Choosing moments to bound the energy of 1,4-dihydro-1,4-azaborine in the Pariser–Parr–Pople model

The molecule is C₄H₆BN, with the SMILES B1C=CNC=C1. Its six heavy atoms, numbered in that order, have one π orbital each, and the six bonds are 1–2–3–4–5–6 and 1–6. The Hamiltonian is H = −t Σ hᵢⱼ + Σ εᵢnᵢ + U Σ nᵢ↑nᵢ↓ + Σ Vᵢⱼ(nᵢ − zᵢ)(nⱼ − zⱼ), where hᵢⱼ = Σσ (c†ᵢσ cⱼσ + h.c.) hops along a bond. Here t = 2.4 eV and U = 8 eV. The site energy εᵢ is 7 eV on boron 1, −8 eV on nitrogen 4, and 0 elsewhere. The core charge zᵢ is 0 on atom 1, 2 on atom 4, and 1 elsewhere. The geometry is idealized as flat, with bonds of 1.4 Å and regular rings. The last sum has each pair of atoms once. At r Å apart, Vᵢⱼ is the screened form U/(2√(1 + 0.6117r²)) rounded to 0.01 eV, which at the shortest distances gives 2.70 eV at 1.40 Å, 1.87 eV at 2.42 Å and 1.66 eV at 2.80 Å.

E₀ is the lowest energy of this finite lattice model with six π electrons. Which of 11 families of constraints raise a lower bound on it most cheaply?

Bounds are rounded outwards (lower ones down, upper ones up). Unless stated otherwise, gaps and percentages come from the printed numbers.

The Hückel levels are −9.330, −2.478, −2.400, 2.321, 2.400 and 8.487 eV, so six free electrons close a shell below a gap of 4.721 eV, at a total of −28.42 eV. With the interaction, the best determinant found gives E₀ ≤ −17.3187 eV, and a Lanczos vector of spin 0 over 400 determinants gives E₀ ≤ −18.2550 eV. Their difference, 0.9363 eV, serves as the correlation energy.

A ground state makes the matrix ⟨A†B⟩ positive semidefinite for A, B in any list of operators, and has ⟨A†(Σnᵢ − 6)⟩ = 0, so the least ⟨H⟩ under these conditions is a lower bound. The first list has 1, cᵢσ, nᵢ, nᵢ↑nᵢ↓, cᵢ↑cᵢ↓, the spins Sᵢ and their adjoints. Averaging over spin rotations and the symmetry (2↔6, 3↔5) leaves 69 unknown moments, and the bound is −23.1585 eV. No state has the optimal moments found. They make atom 2 empty, single and double with probabilities p₀ = 0.007, p₁ = 0.993 and p₂ = 0.000, for which Cauchy–Schwarz limits √(⟨h₁₂⟩² + ⟨h₂₃⟩²) to √(8p₁)(√p₀ + √p₂) = 0.24, yet they have √(1.149² + 1.471²) = 1.87.

At atom 1 the equations of motion are
  [c₁↑, H] = 7c₁↑ − 2.4c₂↑ − 2.4c₆↑ + 8n₁↓c₁↑ + φc₁↑,
  [n₁↓c₁↑, H] = 15n₁↓c₁↑ + φn₁↓c₁↑ − 2.4(n₁↓c₂↑ − S⁻₁c₂↓ + c†₂↓c₁↑c₁↓) − 2.4(n₁↓c₆↑ − S⁻₁c₆↓ + c†₆↓c₁↑c₁↓),
where φ = 2.7(n₂ − 1) + 2.7(n₆ − 1) + 1.87(n₃ − 1) + 1.87(n₅ − 1) + … is the potential of the other atoms.
They suggest some of these 11 candidates, each taken together with adjoints, spin-rotated images and i ↔ j:
- Hubbard operators: nᵢ↓cᵢ↑ on the 6 atoms
- bond hops: c†ᵢσ cⱼσ′ on the 6 bonds
- spin-dressed electrons: Sᶻᵢcⱼ↑ + S⁻ᵢcⱼ↓ on the 6 bonds
- charge-dressed electrons: nᵢcⱼ↑ on the 6 bonds
- pair-dressed holes: c†ⱼ↓cᵢ↑cᵢ↓ on the 6 bonds
- assisted hops: Σσ (nᵢ,−σ − ½)c†ᵢσ cⱼσ on the 6 bonds
- distant spin dressings: Sᶻᵢcₖ↑ + S⁻ᵢcₖ↓ on the 6 pairs i, k two bonds apart
- distant pair dressings: c†ₖ↓cᵢ↑cᵢ↓ on the 6 pairs i, k two bonds apart
- three-site density matrices: ρ ⪰ 0 on the 6 connected triples
- four-site density matrices: ρ ⪰ 0 on the 6 connected sets of four
- stationarity conditions: ⟨[H, A†B]⟩ = 0, true of any eigenstate, for A and B of the form cᵢ↑ or nᵢ↓cᵢ↑

Each round tries every candidate left. The table gives the share of the remaining gap that it closes, and in brackets the moments that it adds. Of those that close at least 2% and a third of the round's largest share, the best per added moment is kept. A row ends when its family is kept. We stop after six rounds. Figures for sets whose bounds aren't printed use unrounded values.

candidate | round 1 | round 2 | round 3 | round 4 | round 5 | round 6
Hubbard operators | 78% (25)
bond hops | 84% (74) | 54% (68) | 18% (58) | 14% (48) | 13% (44) | 10% (32)
spin-dressed electrons | 0% (64) | 19% (79) | 49% (117)
charge-dressed electrons | 45% (64) | 64% (79)
pair-dressed holes | 42% (59) | 3% (77) | 36% (117) | 35% (153)
assisted hops | 38% (133) | 18% (120) | 1% (108) | 0% (98) | 0% (88) | 0.2% (88)
distant spin dressings | 0% (64) | 3% (72) | 13% (122) | 30% (142) | 41% (168)
distant pair dressings | 5% (58) | 8% (76) | 7% (126) | 16% (152) | 22% (166) | 32% (150)
three-site density matrices | 79% (239) | 64% (220) | 47% (184) | 33% (146) | 31% (108) | 34% (102)
four-site density matrices | 98% (2465) | 97% (2440) | 97% (2368) | 96% (2270) | 96% (2148) | 95% (2070)
stationarity conditions | 0% (30) | 0% (30) | 0.2% (26) | 0.2% (26) | 0.3% (26) | 0.2% (20)

round | added | moments | largest block | seconds for the kept set | E₀ ≥ | gap/correlation energy
1 | Hubbard operators | 94 | 8 | 0.07 | −19.3581 | 118%
2 | charge-dressed electrons | 173 | 14 | 0.1 | −18.6515 | 42%
3 | spin-dressed electrons | 290 | 20 | 0.2 | −18.4573 | 22%
4 | pair-dressed holes | 443 | 26 | 0.5 | −18.3856 | 14%
5 | distant spin dressings | 611 | 32 | 0.9 | −18.3325 | 8.3%
6 | three-site density matrices | 713 | 32 | 1.5 | −18.3061 | 5.5%

The spin-dressed electrons work together with the Hubbard operators: they raise the bound by under 0.001 eV in round 1, but by 0.212 eV in round 2. Once the Hubbard operators are in, the gain from four-site density matrices falls from 4.803 eV to 1.074 eV. Leaving one family out of the final set multiplies its gap by 3.3 (Hubbard operators), 3.6 (charge-dressed electrons), 2.1 (spin-dressed electrons), 1.55 (pair-dressed holes), 1.77 (distant spin dressings) and 1.52 (three-site density matrices).

Here are some uncertified moments of the optima found, beside the symmetry-averaged trial state's. Spin correlations are left out where the energy needn't fix them yet.

moment | round 1 | round 2 | round 6 | trial state
⟨n₁⟩ | 0.458 | 0.447 | 0.431 | 0.426
⟨n₂⟩ | 1.002 | 1.017 | 1.021 | 1.022
⟨n₃⟩ | 0.974 | 0.958 | 0.952 | 0.951
⟨n₄⟩ | 1.589 | 1.603 | 1.623 | 1.628
⟨n₁↑n₁↓⟩ | 0.023 | 0.024 | 0.025 | 0.025
⟨n₂↑n₂↓⟩ | 0.161 | 0.170 | 0.186 | 0.188
⟨n₃↑n₃↓⟩ | 0.143 | 0.139 | 0.151 | 0.152
⟨n₄↑n₄↓⟩ | 0.607 | 0.622 | 0.642 | 0.648
⟨h₁₂⟩ | 1.027 | 1.006 | 0.982 | 0.979
⟨h₂₃⟩ | 1.405 | 1.417 | 1.469 | 1.477
⟨h₃₄⟩ | 0.989 | 0.968 | 0.939 | 0.935
⟨S₁·S₂⟩ | – | – | −0.121 | −0.118
⟨S₂·S₃⟩ | – | – | −0.338 | −0.338
⟨S₃·S₄⟩ | – | – | −0.109 | −0.105

The mean occupations per one-electron orbital, each rounded on its own, are:

level | round 1 | round 2 | round 6 | trial state
−9.330 | 1.940 | 1.941 | 1.942 | 1.944
−2.478 | 1.824 | 1.840 | 1.871 | 1.876
−2.400 | 1.879 | 1.877 | 1.902 | 1.907
2.321 | 0.186 | 0.160 | 0.125 | 0.119
2.400 | 0.111 | 0.119 | 0.094 | 0.090
8.487 | 0.060 | 0.063 | 0.065 | 0.064

With the multipliers checked in interval arithmetic, the families kept give −18.3061 ≤ E₀ ≤ −18.2550 eV.